BC¹⁰⁺ at a bond length of 0.4: bounding the mean square distance from the axis from both sides by a moment bootstrap

An electron moves around two fixed nuclei on the z axis: A, of charge 6, at z = −0.2, and B, of charge 5, at z = 0.2. Its distances are a from A and b from B. E is the ground-state energy. In atomic units, without the constant Coulomb energy between A and B,
  H = −∇²/2 + V, with V = −6/a − 5/b.
Take it as known from a trial state that E ≤ −32.3179. The trial state's other means are not bounds, however. The task is to bound the mean square distance from the axis in the exact state, without a basis set.

Use the prolate spheroidal coordinates λ = 5(a + b)/2 and μ = 5(a − b)/2, and let p = λ² − μ², so that λ ≥ 1, −1 ≤ μ ≤ 1 and V = 5μ/p − 55λ/p. The lowest state is unique and has no nodes, so it is a function of λ and μ. With Δ = ∇²,
  |∇λ|² = 25(λ² − 1)/p, |∇μ|² = 25(1 − μ²)/p, ∇λ·∇μ = 0, Δλ = 50λ/p, Δμ = −50μ/p.
The quantity to bound is the mean of O = −1/25 + λ²/25 + μ²/25 − λ²μ²/25. In the trial state, which comes from a large variational calculation, this mean is about 0.044 (computed).

Let ψ be the lowest state, ⟨X⟩ the mean of X with weight |ψ|², and g = ∇ ln ψ. For any function f, ⟨f(H − E)⟩ = 0, which after integrating by parts reads
  ⟨f|g|²/2 + f(V − E) − Δf/4⟩ = 0.
For any vector field Y, integrating by parts gives
  ⟨Y·g + div Y/2⟩ = 0,
where div(h∇v) = ∇h·∇v + hΔv. Here Y and ∇f must stay bounded near the charges, have no jumps, and grow at most like a power, so that no boundary term is left. The bootstrap keeps a few of these identities, forgets that they come from a wave function, and allows any probability distribution of the configuration and of g that satisfies them. The bound is the most extreme mean of any allowed distribution. An identity that this distribution already satisfies can't improve it alone. One that it violates may not either, if other distributions tie with it. To prove a bound, add the identities with multipliers, so that f and Y become sums. Completing the square in g gives
  ⟨f(V − E) − Δf/4 + div Y/2 − |Y|²/(2f)⟩ ≤ 0, provided that f ≥ 0.
As f ≥ 0, this stays true with E raised to −32.3179. Call the function in these brackets U. Then if O + U ≥ C everywhere, ⟨O⟩ ≥ C, and if O − U ≤ C everywhere, ⟨O⟩ ≤ C. “Proved” means that this was verified rigorously for all configurations by Bernstein subdivision. Proved bounds are rounded outwards. Limits are for ε → 0⁺, and a vanishing probability can still add to a mean that is large there. The distributions are rounded, so they meet even the kept identities only to within about 3% of their terms.

Each round scans a list of 27 simple identities for single additions, taking each f with its matching Y. It also looks for groups, by adding all the identities up to some degree and, if they gain, dropping the least useful in turn. It sets aside additions that gain too little, are numerically doubtful, or would bring more than 6 new identities or 14 in all. Of the rest it keeps the one with the largest estimate of ln(old gap/new gap)/(n + 1), even if another has a better bound. Here n is the number of identities added, and the gap is to the trial state's mean of O. Any other additions shown are picked afterwards, and only if their bounds are worse and don't nearly tie. The tests on the distributions also come afterwards, and play no part in the choice.

First the lower bound. Start with (1) and (2):
  (1) f = 1: ⟨|g|²⟩/2 + 5⟨μ/p⟩ − 55⟨λ/p⟩ − E = 0.
  (2) Y = ∇λ: ⟨∇λ·g⟩ + 25⟨λ/p⟩ = 0.
These alone give nothing beyond the range of O itself (computed).

Round 1. Some of the candidate identities:
  (3) Y = μ²∇λ: ⟨μ²∇λ·g⟩ + 25⟨λμ²/p⟩ = 0.
  (4) Y = ∇μ: ⟨∇μ·g⟩ − 25⟨μ/p⟩ = 0.
  (5) Y = μ∇μ: ⟨μ∇μ·g⟩ + 25⟨1/p⟩/2 − 75⟨μ²/p⟩/2 = 0.
  (6) f = μ²: ⟨μ²|g|²⟩/2 − 25⟨1/p⟩/2 + 75⟨μ²/p⟩/2 − 55⟨λμ²/p⟩ + 5⟨μ³/p⟩ − E⟨μ²⟩ = 0.
  (7) Y = μ²∇μ: ⟨μ²∇μ·g⟩ + 25⟨μ/p⟩ − 50⟨μ³/p⟩ = 0.
  (8) Y = μ∇λ: ⟨μ∇λ·g⟩ + 25⟨λμ/p⟩ = 0.
  (9) f = λμ: ⟨λμ|g|²⟩/2 + 5⟨λμ²/p⟩ − 55⟨λ²μ/p⟩ − E⟨λμ⟩ = 0.
  (10) Y = λμ∇λ: ⟨λμ∇λ·g⟩ + 75⟨λ²μ/p⟩/2 − 25⟨μ/p⟩/2 = 0.
Adding identities to those kept so far would give (computed):
  (3): no gain (meaning under about 1% of what is left to gain)
  (4), (5), (6) and (7): ⟨O⟩ ≥ 0.016
  (8): no gain
  (9) and (10): no gain
Keep (4), (5), (6) and (7). Leaving one of them out would give, for example (computed):
  (4), (5) and (6) alone: ⟨O⟩ ≥ 0.015
  (4), (5) and (7) alone: ⟨O⟩ ≥ 0.004
With f = 0.007 + 0.002μ² and Y = 0.0122∇λ + (0.0024 − 0.006μ − 0.0006μ²)∇μ, ⟨O⟩ ≥ 0.015 is proved.
The allowed distribution with the smallest ⟨O⟩ is about this one (computed), which no wave function has:
  probability 0.64 at λ = 1.29, μ = −0.34 (0.19 from A), with g = −1.69∇λ − 0.604∇μ
  probability 0.23 at λ = 1.54, μ = −1 (on the axis, 0.11 from A), with g = −1.36∇λ − 0.867∇μ
  probability 0.13 at λ = 1.41, μ = 0.85 (0.11 from B), with g = −1.44∇λ + 0.37∇μ

Round 2. Some of the candidate identities, tested on this distribution with E = −32.3179:
  (11) f = λ: ⟨λ|g|²⟩/2 − 25⟨λ/p⟩/2 − 55⟨λ²/p⟩ + 5⟨λμ/p⟩ − E⟨λ⟩ = 0.
    Here the left side is 26.8 − 11.7 − 70.9 − 1.6 + 44.1 ≈ −13.3.
  (12) Y = λμ∇μ: ⟨λμ∇μ·g⟩ + 25⟨λ/p⟩/2 − 75⟨λμ²/p⟩/2 = 0.
    Here the left side is 2.7 + 11.7 − 15.9 ≈ −1.5.
  (13) f = μ: ⟨μ|g|²⟩/2 + 25⟨μ/p⟩/2 − 55⟨λμ/p⟩ + 5⟨μ²/p⟩ − E⟨μ⟩ = 0.
    Here the left side is −6.9 − 2.8 + 17.4 + 1.4 − 10.9 ≈ −1.8.
  (8) as above.
    Here the left side is 8.66 − 7.91 ≈ 0.75.
  (14) f = λ²: ⟨λ²|g|²⟩/2 + 25⟨1/p⟩/2 − 75⟨λ²/p⟩/2 − 55⟨λ³/p⟩ + 5⟨λ²μ/p⟩ − E⟨λ²⟩ = 0.
    Here the left side is 37.0 + 8.5 − 48.4 − 98.3 − 2.3 + 60.4 ≈ −43.1.
  (3) as above.
    Here the left side is −11.8 + 10.6 ≈ −1.2.
  (15) Y = λ∇λ: ⟨λ∇λ·g⟩ + 75⟨λ²/p⟩/2 − 25⟨1/p⟩/2 = 0.
    Here the left side is −32.2 + 48.4 − 8.5 ≈ 7.7.
Adding identities to those kept so far would give (computed):
  (8) and (13): ⟨O⟩ ≥ 0.0171
  (12): ⟨O⟩ ≥ 0.0186
  (3): ⟨O⟩ ≥ 0.0174
  (11) and (15): no gain
  (11), (12) and (14): ⟨O⟩ ≥ 0.0269
Keep (11), (12) and (14). Leaving one of them out would give, for example (computed):
  (11) and (12) alone: ⟨O⟩ ≥ 0.0186
  (11) and (14) alone: ⟨O⟩ ≥ 0.0234
With f = 0.03654 − 0.0052λ + 0.0008λ² + 0.0058μ² and Y = 0.0483∇λ + (0.0102 − 0.037μ + 0.009λμ − 0.003μ²)∇μ, ⟨O⟩ ≥ 0.0263 is proved.
The allowed distribution with the smallest ⟨O⟩ is about this one (computed), which no wave function has:
  probability 0.42 at λ = 1.49, μ = −0.27 (0.24 from A), with g = −1.56∇λ − 0.528∇μ
  probability 0.26 at λ = 1.51, μ = 0.66 (0.17 from B), with g = −1.46∇λ + 0.2∇μ
  probability 0.16 at λ = 1.08, μ = −0.59 (0.098 from A), with g = −1.43∇λ − 0.745∇μ
  probability 0.14 at λ = 2.76, μ = 1 (on the axis, 0.35 from B), with g = −1.42∇λ + 0.15∇μ
  probability 0.02 at λ = 1.08, μ = −1 (on the axis, 0.016 from A), with g = −1.28∇λ − 0.916∇μ

Round 3. Some of the candidate identities, tested on this distribution with E = −32.3179:
  (8) as above.
    Here the left side is −5.48 − 3.36 ≈ −8.84.
  (16) f = λμ²: ⟨λμ²|g|²⟩/2 − 25⟨λ/p⟩/2 + 25⟨λμ²/p⟩ − 55⟨λ²μ²/p⟩ + 5⟨λμ³/p⟩ − E⟨λμ²⟩ = 0.
    Here the left side is 14.9 − 11.3 + 9.4 − 30.4 − 0.3 + 22.1 ≈ 4.4.
  (17) Y = λμ²∇λ: ⟨λμ²∇λ·g⟩ + 75⟨λ²μ²/p⟩/2 − 25⟨μ²/p⟩/2 = 0.
    Here the left side is −20.2 + 20.7 − 3.6 ≈ −3.1.
  (15) as above.
    Here the left side is −39.5 + 48.2 − 8.4 ≈ 0.3.
  (13) as above.
    Here the left side is 3.18 − 2.18 + 7.38 + 1.43 + 2.71 ≈ 12.52.
Adding identities to those kept so far would give (computed):
  (8): ⟨O⟩ ≥ 0.0273
  (16) and (17): ⟨O⟩ ≥ 0.0359
  (15): ⟨O⟩ ≥ 0.0274
  (8) and (13): ⟨O⟩ ≥ 0.0283
Keep (16) and (17). Leaving one of them out would give, for example (computed):
  (16) alone: ⟨O⟩ ≥ 0.0344
  (17) alone: ⟨O⟩ ≥ 0.0315
With f = 0.02255 − 0.004λ + 0.0002λ² − 0.00263μ² + 0.0046λμ² and Y = (0.0267 + 0.003λμ²)∇λ + (0.0057 − 0.015μ − 0.0021μ²)∇μ, ⟨O⟩ ≥ 0.0356 is proved.
The allowed distribution with the smallest ⟨O⟩ is about this one (computed), which no wave function has:
  probability 0.441 at λ = 1.76, μ = −0.29 (0.29 from A), with g = −1.64∇λ − 0.595∇μ
  probability 0.2 at λ = 1.09, μ = −0.65 (0.088 from A), with g = −1.44∇λ − 0.749∇μ
  probability 0.18 at λ = 1.16, μ = 0.69 (0.094 from B), with g = −1.46∇λ + 0.29∇μ
  probability 0.14 at λ = 2.28, μ = −1 (on the axis, 0.26 from A), with g = −1.5∇λ − 0.833∇μ
  probability 0.039 at λ = 1.27, μ = −1 (on the axis, 0.054 from A), with g = −1.45∇λ − 0.886∇μ

Round 4. Some of the candidate identities, tested on this distribution with E = −32.3179:
  (18) Y = λ²∇λ: ⟨λ²∇λ·g⟩ + 50⟨λ³/p⟩ − 25⟨λ/p⟩ = 0.
    Here the left side is −74.2 + 99.2 − 23.5 ≈ 1.5.
  (3) as above.
    Here the left side is −9.7 + 10.3 ≈ 0.6.
  (19) f = μ³: ⟨μ³|g|²⟩/2 − 75⟨μ/p⟩/2 + 75⟨μ³/p⟩ − 55⟨λμ³/p⟩ + 5⟨μ⁴/p⟩ − E⟨μ³⟩ = 0.
    Here the left side is −5.21 + 6.24 − 7.82 + 8.93 + 0.96 − 6.00 ≈ −2.90.
  (20) Y = μ³∇λ: ⟨μ³∇λ·g⟩ + 25⟨λμ³/p⟩ = 0.
    Here the left side is 6.60 − 4.06 ≈ 2.54.
  (13) as above.
    Here the left side is −8.2 − 2.1 + 13.8 + 1.6 − 10.1 ≈ −5.0.
  (8) as above.
    Here the left side is 9.66 − 6.27 ≈ 3.39.
Adding identities to those kept so far would give (computed):
  (18): no gain
  (3), (19) and (20): ⟨O⟩ ≥ 0.0393
  (8) and (13): ⟨O⟩ ≥ 0.0363
  (8): ⟨O⟩ ≥ 0.0362
Keep (3), (19) and (20). Leaving one of them out would give, for example (computed):
  (3) and (20) alone: ⟨O⟩ ≥ 0.0374
  (3) and (19) alone: ⟨O⟩ ≥ 0.0375
With f = 0.03159 − 0.0051λ + 0.0003λ² + 0.0025μ² + 0.0026λμ² + 0.0014μ³ and Y = (0.03729 + 0.008μ² − 0.0007λμ² + 0.002μ³)∇λ + (0.00829 − 0.0187μ − 0.0009λμ − 0.0011μ²)∇μ, ⟨O⟩ ≥ 0.0391 is proved.

Now the upper bound. Start with (1) and (2).
No bound is found with these alone, so the search first adds (21) and (22):
  (21) f = λ³: ⟨λ³|g|²⟩/2 + 75⟨λ/p⟩/2 − 75⟨λ³/p⟩ − 55⟨λ⁴/p⟩ + 5⟨λ³μ/p⟩ − E⟨λ³⟩ = 0.
  (22) Y = λ³∇λ: ⟨λ³∇λ·g⟩ + 125⟨λ⁴/p⟩/2 − 75⟨λ²/p⟩/2 = 0.
With f = 0.00064λ³ − 0.0004 and Y = (0.001 + 0.0007λ³)∇λ, ⟨O⟩ ≤ 0.125 is proved.
The allowed distribution with the largest ⟨O⟩ is about this one (computed), which no wave function has:
  probability 0.56 at λ = 2.5, μ = 0 (in the midplane), with g = −1.24∇λ
  probability 0.44 at λ = 1.1, μ = −1 (on the axis, 0.020 from A), with g = −4.28∇λ

Round 1. Some of the candidate identities, tested on this distribution with E = −32.3179:
  (5) as above.
    Here the left side is 0 + 27.3 − 78.6 ≈ −51.3.
  (15) as above.
    Here the left side is −88 + 116 − 27 ≈ 1.
  (4) as above.
    Here the left side is 0 + 52.4 ≈ 52.4.
  (13) as above.
    Here the left side is −101 − 26 + 127 + 10 − 14 ≈ −4.
  (8) as above.
    Here the left side is 47.1 − 57.6 ≈ −10.5.
Adding identities to those kept so far would give (computed):
  (5): ⟨O⟩ ≤ 0.072
  (15): ⟨O⟩ ≤ 0.120
  (4): ⟨O⟩ ≤ 0.117
  (8) and (13): ⟨O⟩ ≤ 0.119
Keep (5). With f = 0.00009 + 0.00125λ³ and Y = (0.0008 + 0.002λ³)∇λ − 0.003μ∇μ, ⟨O⟩ ≤ 0.073 is proved.

Round 2. Adding identities to those kept so far would give (computed):
  (4): ⟨O⟩ ≤ 0.0681
  (8): ⟨O⟩ ≤ 0.0695
  (3), (4) and (7): ⟨O⟩ ≤ 0.0592
Keep (3), (4) and (7). Leaving one of them out would give, for example (computed):
  (3) and (4) alone: ⟨O⟩ ≤ 0.0621
  (4) and (7) alone: ⟨O⟩ ≤ 0.0656
With f = 0.00623 + 0.00096λ³ and Y = (0.0084 + 0.002μ² + 0.0015λ³)∇λ + (0.0026 − 0.007μ − 0.0009μ²)∇μ, ⟨O⟩ ≤ 0.0596 is proved.
The allowed distribution with the largest ⟨O⟩ is about this one (computed), which no wave function has:
  probability 0.34 at λ = 1.12, μ = −0.5 (0.12 from A), with g = −1.45∇λ − 0.775∇μ
  probability 0.28 at λ = 2.44, μ = −0.03 (0.48 from A), with g = −1.5∇λ − 0.14∇μ
  probability 0.19 at λ = 1.26, μ = 0.73 (0.11 from B), with g = −1.53∇λ + 0.37∇μ
  probability 0.19 at λ = 1.56, μ = −1 (on the axis, 0.11 from A), with g = −1.63∇λ − 0.881∇μ

Round 3. Some of the candidate identities, tested on this distribution with E = −32.3179:
  (6) as above.
    Here the left side is 9.1 − 8.7 + 11.7 − 23.2 − 0.5 + 12.2 ≈ 0.6.
  (17) as above.
    Here the left side is −15.7 + 21.8 − 3.9 ≈ 2.2.
  (15) as above.
    Here the left side is −42.0 + 49.2 − 8.7 ≈ −1.5.
  (23) Y = λ∇μ: ⟨λ∇μ·g⟩ − 25⟨λμ/p⟩ = 0.
    Here the left side is −4.93 + 5.85 ≈ 0.92.
Adding identities to those kept so far would give (computed):
  (6): no gain
  (17): ⟨O⟩ ≤ 0.0558
  (15): ⟨O⟩ ≤ 0.0591
  (23): ⟨O⟩ ≤ 0.0582
Keep (17). With f = 0.01364 + 0.0009λ³ and Y = (0.019 − 0.0007μ² + 0.0014λ³ + 0.0025λμ²)∇λ + (0.0045 − 0.0128μ − 0.002μ²)∇μ, ⟨O⟩ ≤ 0.0563 is proved.
The allowed distribution with the largest ⟨O⟩ is about this one (computed), which no wave function has:
  probability 0.35 at λ = 1.2, μ = −0.62 (0.12 from A), with g = −1.47∇λ − 0.768∇μ
  probability 0.31 at λ = 2.29, μ = −0.04 (0.45 from A), with g = −1.47∇λ − 0.2∇μ
  probability 0.2 at λ = 1.84, μ = −1 (on the axis, 0.17 from A), with g = −1.64∇λ − 0.795∇μ
  probability 0.14 at λ = 1.03, μ = 0.69 (0.068 from B), with g = −1.46∇λ + 0.36∇μ

Round 4. Some of the candidate identities, tested on this distribution with E = −32.3179:
  (18) as above.
    Here the left side is −84 + 103 − 23 ≈ −4.
  (8) as above.
    Here the left side is 11.5 − 5.9 ≈ 5.6.
  (6) as above.
    Here the left side is 9.1 − 8.9 + 12.2 − 23.4 − 0.4 + 13.0 ≈ 1.6.
  (23) as above.
    Here the left side is −4.22 + 5.91 ≈ 1.69.
  (15) as above.
    Here the left side is −43.2 + 49.7 − 8.9 ≈ −2.4.
  (24) Y = λ²∇μ: ⟨λ²∇μ·g⟩ − 25⟨λ²μ/p⟩ = 0.
    Here the left side is −6.0 + 10.4 ≈ 4.4.
Adding identities to those kept so far would give (computed):
  (18): ⟨O⟩ ≤ 0.0549
  (6) and (8): ⟨O⟩ ≤ 0.0519
  (23): ⟨O⟩ ≤ 0.0544
  (15): ⟨O⟩ ≤ 0.0541
  (8): ⟨O⟩ ≤ 0.0549
  (6): ⟨O⟩ ≤ 0.0532
  (24): ⟨O⟩ ≤ 0.0542
Keep (6) and (8). With f = 0.02108 + 0.0024μ² + 0.000767λ³ and Y = (0.02907 + 0.0004μ + 0.002μ² + 0.00118λ³ + 0.0037λμ²)∇λ + (0.0071 − 0.0166μ − 0.0023μ²)∇μ, ⟨O⟩ ≤ 0.0521 is proved.

Together, 0.0391 ≤ ⟨O⟩ ≤ 0.0521.